Stacking of close-packed layers, with V₂, V₃, V₄, V₅ and V₆

An infinite stack of close-packed layers has each layer in position A, B or C, unlike the one below. Let δₖ be 1 if layers i − k and i have the same position, and 0 otherwise. The energy is the sum over i of w = V₂δ₂ + V₃δ₃ + V₄δ₄ + V₅δ₅ + V₆δ₆. Bound the least energy per layer, E₀, over all sequences, for (V₂, V₃, V₄, V₅, V₆) = (4, −9, −2, −6, 2), (−5, 5, 8, 6, −7) and (−3, −1, −4, 3, 6).

Call a layer h if its two neighbours have the same position, and c otherwise. Then δ₂ = 1 after h, δ₃ = 1 after cc, δ₄ = 1 after chc, hch or hhh, δ₅ = 1 after ccch, cchh, chhc, hccc or hhcc and δ₆ = 1 after ccccc, cchcc, chcch, chchh, chhhc, hcchc, hchch, hchhh, hhchc, hhhch or hhhhh. A sequence is a walk v → v′ on 16 states, the last four symbols, and w(x) is the cost of appending x. For any function u, u(v′) − u(v) telescopes, so E₀ ≥ min [w + u(v′) − u(v)] over all steps. Any cycle's mean cost is an upper bound, and the best u reaches the minimum mean cycle.

For (4, −9, −2, −6, 2), no step is cheaper than appending c to chcc, so E₀ ≥ −9 − 6 = −15.

v | w(c) | w(h)
cccc | −7 | −2
ccch | −2 | −2
cchc | −7 | 2
cchh | −6 | 2
chcc | −15 | 6
chch | −2 | 6
chhc | −15 | 2
chhh | 2 | 2
hccc | −9 | −2
hcch | 0 | −2
hchc | −9 | 4
hchh | −6 | 4
hhcc | −15 | 4
hhch | 0 | 4
hhhc | −15 | 4
hhhh | 0 | 4

Write the state as abde, with c = +1 and h = −1. A linear program finds the best polynomial u of each degree.
Karp's algorithm finds the cycle (cccchh) = 18R, which gives E₀ ≤ −49/6. Gaps are relative to the full range of the energy per layer, from the minimum to the maximum mean cycle, 73/6.
Degree 1, 4 coefficients: u = (a + 20b + 20d + 12e)/6 gives E₀ ≥ −26/3, a gap of 4.1%.
Degree 2, 10 coefficients: u = (10a + 87b + 83d + 70e + 5ab − 5ad + 4de)/24 gives E₀ ≥ −49/6. Then no excess Δ = w + u(v′) − u(v) + 49/6 is negative:

v | u | Δ(c) | Δ(h)
cccc | 127/12 | 7/6 | 0
ccch | 53/12 | 11/2 | 0
cchc | 15/4 | 1/3 | 19/6
cchh | −7/4 | 0 | 5/2
chcc | 35/12 | 0 | 89/6
chch | −13/4 | 23/2 | 14
chhc | −47/12 | 0 | 65/6
chhh | −113/12 | 89/6 | 28/3
hccc | 39/4 | 0 | 5/6
hcch | 43/12 | 25/3 | 5/6
hchc | 25/12 | 0 | 41/6
hchh | −41/12 | 5/3 | 37/6
hhcc | 35/12 | 0 | 77/6
hhch | −13/4 | 27/2 | 12
hhhc | −19/4 | 5/6 | 41/3
hhhh | −41/4 | 41/3 | 73/6

Δ vanishes along cchh → chhc → hhcc → hccc → cccc → ccch → cchh, which repeats (cccchh), the polytype 18R with layers ABCABCBCABCACABCAB, so E₀ = (2V₂ + 3V₃ + 5V₅)/6 = −49/6. No other cycle ties. A cheapest fault, …(cccchh) ccchh (cccchh)…, pays 5/6 on hccc → ccch. Now vary V₄ alone. As E₀ is concave, certificates at the crossings and limits (not shown) prove the whole table.

a ground state | E₀ | range
(ch) = 4H | 3 + V₄ | V₄ ≤ −40/3
(ccchch) = 18R | (3V₄ − 22)/6 | −40/3 ≤ V₄ ≤ −32/3
(cccchch) = 7H | (3V₄ − 31)/7 | −32/3 ≤ V₄ ≤ −19/2
(cccch) = 10H | (V₄ − 33)/5 | −19/2 ≤ V₄ ≤ −47/6
(cccchh) = 18R | −49/6 | V₄ ≥ −47/6

For (−5, 5, 8, 6, −7), no step is cheaper than appending h to chcc, so E₀ ≥ −5 − 7 = −12.

v | w(c) | w(h)
cccc | −2 | 1
ccch | 8 | 1
cchc | −2 | 3
cchh | 6 | 3
chcc | 11 | −12
chch | 8 | −12
chhc | 11 | 3
chhh | −7 | 3
hccc | 5 | 1
hcch | 1 | 1
hchc | 5 | −4
hchh | 6 | −4
hhcc | 11 | −5
hhch | 1 | −5
hhhc | 11 | −4
hhhh | 0 | −4

Karp's algorithm finds the cycle (chhh) = 8H, which gives E₀ ≤ −5. Gaps are relative to the full range, 11.
Degree 1, 4 coefficients: u = (−14a − 12b − 12d − 11e)/4 gives E₀ ≥ −11/2, a gap of 4.5%.
Degree 2, 10 coefficients: u = (2ab + bd − 12a − 10b − 11d − 11e − be)/4 gives E₀ ≥ −5. Then no excess Δ = w + u(v′) − u(v) + 5 is negative:

v | u | Δ(c) | Δ(h)
cccc | −21/2 | 3 | 12
ccch | −9/2 | 12 | 11
cchc | −11/2 | 2 | 12
cchh | 1/2 | 10 | 12
chcc | −13/2 | 17 | 0
chch | −3/2 | 14 | 0
chhc | −1/2 | 17 | 14
chhh | 9/2 | 0 | 15
hccc | −11/2 | 5 | 7
hcch | 1/2 | 0 | 6
hchc | −1/2 | 4 | 0
hchh | 11/2 | 5 | 0
hhcc | 1/2 | 10 | 0
hhch | 11/2 | 0 | 0
hhhc | 13/2 | 10 | 0
hhhh | 23/2 | 0 | 1

Δ vanishes along chhh → hhhc → hhch → hchh → chhh, which repeats (chhh), the polytype 8H with layers ABCBCBAB, so E₀ = (3V₂ + 2V₄ + 3V₆)/4 = −5. Other cycles, such as (chchhh) = 6H, have no excess either. In all, 7 steps on 6 states lie on such cycles. The largest eigenvalue of their adjacency matrix is the root 1.1510 of x⁶ − x² − 1, whose logarithm, 0.141, is the residual entropy per layer. Now vary V₄ alone.

a ground state | E₀ | range
(h) = 2H | V₄ − 12 | V₄ ≤ 5
(chchhh) = 6H | (2V₄ − 31)/3 | 5 ≤ V₄ ≤ 8
(chhh) = 8H | (V₄ − 18)/2 | 8 ≤ V₄ ≤ 12
(cch) = 6H | (V₄ − 21)/3 | 12 ≤ V₄ ≤ 15
(c) = 3C | −2 | V₄ ≥ 15

For (−3, −1, −4, 3, 6), no step is cheaper than appending h to cchc, so E₀ ≥ −3 − 4 = −7.

v | w(c) | w(h)
cccc | 5 | 0
ccch | −4 | 0
cchc | 5 | −7
cchh | 3 | −7
chcc | 2 | 3
chch | −4 | 3
chhc | 2 | −7
chhh | 6 | −7
hccc | −1 | 0
hcch | 2 | 0
hchc | −1 | −1
hchh | 3 | −1
hhcc | 2 | −3
hhch | 2 | −3
hhhc | 2 | −1
hhhh | 0 | −1

Karp's algorithm finds the cycle (ch) = 4H, which gives E₀ ≤ −5/2. Gaps are relative to the full range, 15/2.
Degree 1, 4 coefficients: u = (−3a − 3b − 3d − 3e)/2 gives E₀ ≥ −4, a gap of 20%.
Degree 2, 10 coefficients: u = (4d + 94ad + 27ae + 89be + 10de − 83a − 45b − 38ab − 16bd)/80 gives E₀ ≥ −63/20, a gap of 8.7%.
Degree 3, 14 coefficients: u = (18ad + 5ae + 7be + 2de + 9ade − 28a − 28b − 17d − 12e − 11ab − 8bd − 5abd − 3bde)/16 gives E₀ ≥ −5/2. Then no excess Δ = w + u(v′) − u(v) + 5/2 is negative:

v | u | Δ(c) | Δ(h)
cccc | −71/16 | 15/2 | 3/2
ccch | −87/16 | 0 | 5
cchc | −63/16 | 13 | 1
cchh | −47/16 | 13/2 | 0
chcc | 25/16 | 0 | 7/2
chch | 25/16 | 0 | 7
chhc | −31/16 | 11/2 | 0
chhh | 25/16 | 21/2 | 0
hccc | −47/16 | 0 | 0
hcch | −7/16 | 1 | 0
hchc | 49/16 | 0 | 0
hchh | 49/16 | 1/2 | 0
hhcc | −15/16 | 5/2 | 0
hhch | 41/16 | 5 | 0
hhhc | 57/16 | 0 | 1/2
hhhh | 97/16 | 0 | 3/2

Δ vanishes along chch → hchc → chch, which repeats (ch), the polytype 4H with layers ABCB, so E₀ = (V₂ + 2V₄ + V₆)/2 = −5/2. The only other such cycle, (cchhhh) = 18R, shares no state with it, so there is no residual entropy. Now vary V₃ alone.

a ground state | E₀ | range
(c) = 3C | 6 + V₃ | V₃ ≤ −27/2
(cccchch) = 7H | (3V₃ − 12)/7 | −27/2 ≤ V₃ ≤ −3
(ccchch) = 18R | (V₃ − 6)/3 | −3 ≤ V₃ ≤ −2
(cchhhh) = 18R | (V₃ − 14)/6 | −2 ≤ V₃ ≤ −1
(ch) = 4H | −5/2 | V₃ ≥ −1